Local energies of the spin-1 Ising branched chain with a field along x

Each cell n ∈ ℤ has spins aₙ, bₙ and cₙ of length 1 (ħ = 1), and

H = Σₙ [aᶻₙcᶻₙ + cᶻₙaᶻₙ₊₁ + 0.25 aᶻₙbᶻₙ − aˣₙ − bˣₙ − cˣₙ].

Bound the ground-state energy per cell, e, by Barta's inequality with Jastrow functions.

Bounds are rounded outwards (lower ones down, upper ones and ⟨H⟩ up), but a fraction's decimal after ≈ is rounded to the nearest. Gaps come from the printed bounds.

No off-diagonal element in the z basis is positive. The ground state is then nonnegative, so for any ψ > 0, e is an average of the local energy Hψ/ψ per cell over configurations, and at least its minimum. For spins of length s and z component m, put ψ = φ Π √binomial(2s, s + m). A step from m to m ± 1 then contributes s ∓ m in place of a square root. A pattern lists the sites in the order a₁, b₁, c₁, a₂, … and repeats. In patterns, +, 0 and − are m = 1, 0 and −1.

For φ = 1 the local energy is −0.75 on +++, −2.75 on ++0, −4.75 on ++−, −1 on +0+, −5 on +0− and −5.25 on +−−, and a search of all patterns finds nothing lower than −5.25.

For φ = Πₙ u^((aᶻₙ)² + (cᶻₙ)²) v^((bᶻₙ)²), lowering aᶻₙ multiplies φ by u^(−2aᶻₙ + 1); lowering bᶻₙ, by v^(−2bᶻₙ + 1); lowering cᶻₙ, by u^(−2cᶻₙ + 1) (with the values before the move).

pattern | local energy | at u = 8/5, v = 9/8
+++ | 2.25 − 2u⁻¹ − v⁻¹ | 0.1111
++0 | 0.25 − u⁻¹ − v⁻¹ − u | −2.8639
++− | −1.75 − 2u⁻¹ − v⁻¹ | −3.8889
+0+ | 2 − 2u⁻¹ − v | −0.3750
+0− | −2 − 2u⁻¹ − v | −4.3750
+−− | −2.25 − 2u⁻¹ − v⁻¹ | −4.3889
000 | −v − 2u | −4.3250

Each piece of the local energy depends on at most three consecutive spins, so a configuration is a path through overlapping words, and the lowest is a cycle. The table shows a few, including the lowest from a search of them all, the pattern +−−, so e ≥ −79/18 ≈ −4.3889.

For φ = Πₙ u^((aᶻₙ)² + (cᶻₙ)²) v^(aᶻₙbᶻₙ) w^(cᶻₙaᶻₙ₊₁), lowering aᶻₙ multiplies φ by u^(−2aᶻₙ + 1) v^(−bᶻₙ) w^(−cᶻₙ₋₁); lowering bᶻₙ, by v^(−aᶻₙ); lowering cᶻₙ, by u^(−2cᶻₙ + 1) w^(−aᶻₙ₊₁).

pattern | local energy | at u = 7/5, v = 6/7, w = 3/5
+++ | 2.25 − u⁻¹v⁻¹w⁻¹ − u⁻¹w⁻¹ − v⁻¹ | −1.4960
++0 | 0.25 − u⁻¹v⁻¹ − v⁻¹ − 0.5(uw⁻¹ + uw) | −3.3367
++− | −1.75 − u⁻¹v⁻¹w − u⁻¹w − v⁻¹ | −3.8452
+0+ | 2 − 2u⁻¹w⁻¹ − 0.5(v⁻¹ + v) | −1.3929
+−− | −2.25 − u⁻¹w − u⁻¹vw − v | −3.9031
+0−0−0 | −1 − u⁻¹ − 0.25(v⁻¹ + v + uv⁻¹w⁻¹ + uw⁻¹ + uw + uvw) | −3.8741
0+0−−+ | −0.875 − 0.5(u⁻¹v⁻¹ + u⁻¹ + v⁻¹) − 0.25(uv⁻¹w⁻¹ + uw⁻¹ + uw + uvw) | −3.8860

With words of three spins, the search finds no cycle below the pattern +−−, so e ≥ −765/196 ≈ −3.9031.

A matrix-product state of bond dimension 16 gives e ≤ −3.535. Each row below optimizes one factor for every product of z components of its type and of even degree. Distances count places in the order above. The factors printed above were simplified, so a row of the same type can do better. A gap is the distance to −3.535 as a fraction of |e| ≈ 3.535.

products | factors | e ≥ | gap | some lowest patterns | ⟨H⟩ in ψ | time
one site | 3 | −4.369 | 24% | 000, −++, −0+ | −2.781 | 0.02 s
pairs, distance ≤ 1 | 6 | −3.878 | 9.7% | −++, −0+, +0−0−0 | −3.090 | 0.02 s
pairs, distance ≤ 2 | 9 | −3.671 | 3.8% | +−0, 0++, 0+0 | −3.356 | 0.05 s
pairs, distance ≤ 3 | 12 | −3.637 | 2.9% | −0+, +0−+−−, +−000− | −3.403 | 0.2 s
pairs, distance ≤ 4 | 15 | −3.627 | 2.6% | −0+, +−000−, 0++−0+ | not computed | 1 s
degree ≤ 4, distance ≤ 1 | 9 | −3.852 | 9.0% | +−−, 000, −++ | −3.083 | 0.04 s
degree ≤ 4, distance ≤ 2 | 24 | −3.633 | 2.8% | ++0, ++−, +00 | −3.392 | 0.2 s

So local energies and that state give −3.627 ≤ e ≤ −3.535. The lower bound comes from the optimized factors of the row “pairs, distance ≤ 4”, by a separate certificate that is not printed. For comparison, locally translation-invariant density matrices on four spins give e ≥ −3.56801 (0.05 s), a gap of 0.03301, which is 2.8 times narrower than the 0.092 of local energies. Altogether, with those density matrices, −3.56801 ≤ e ≤ −3.535.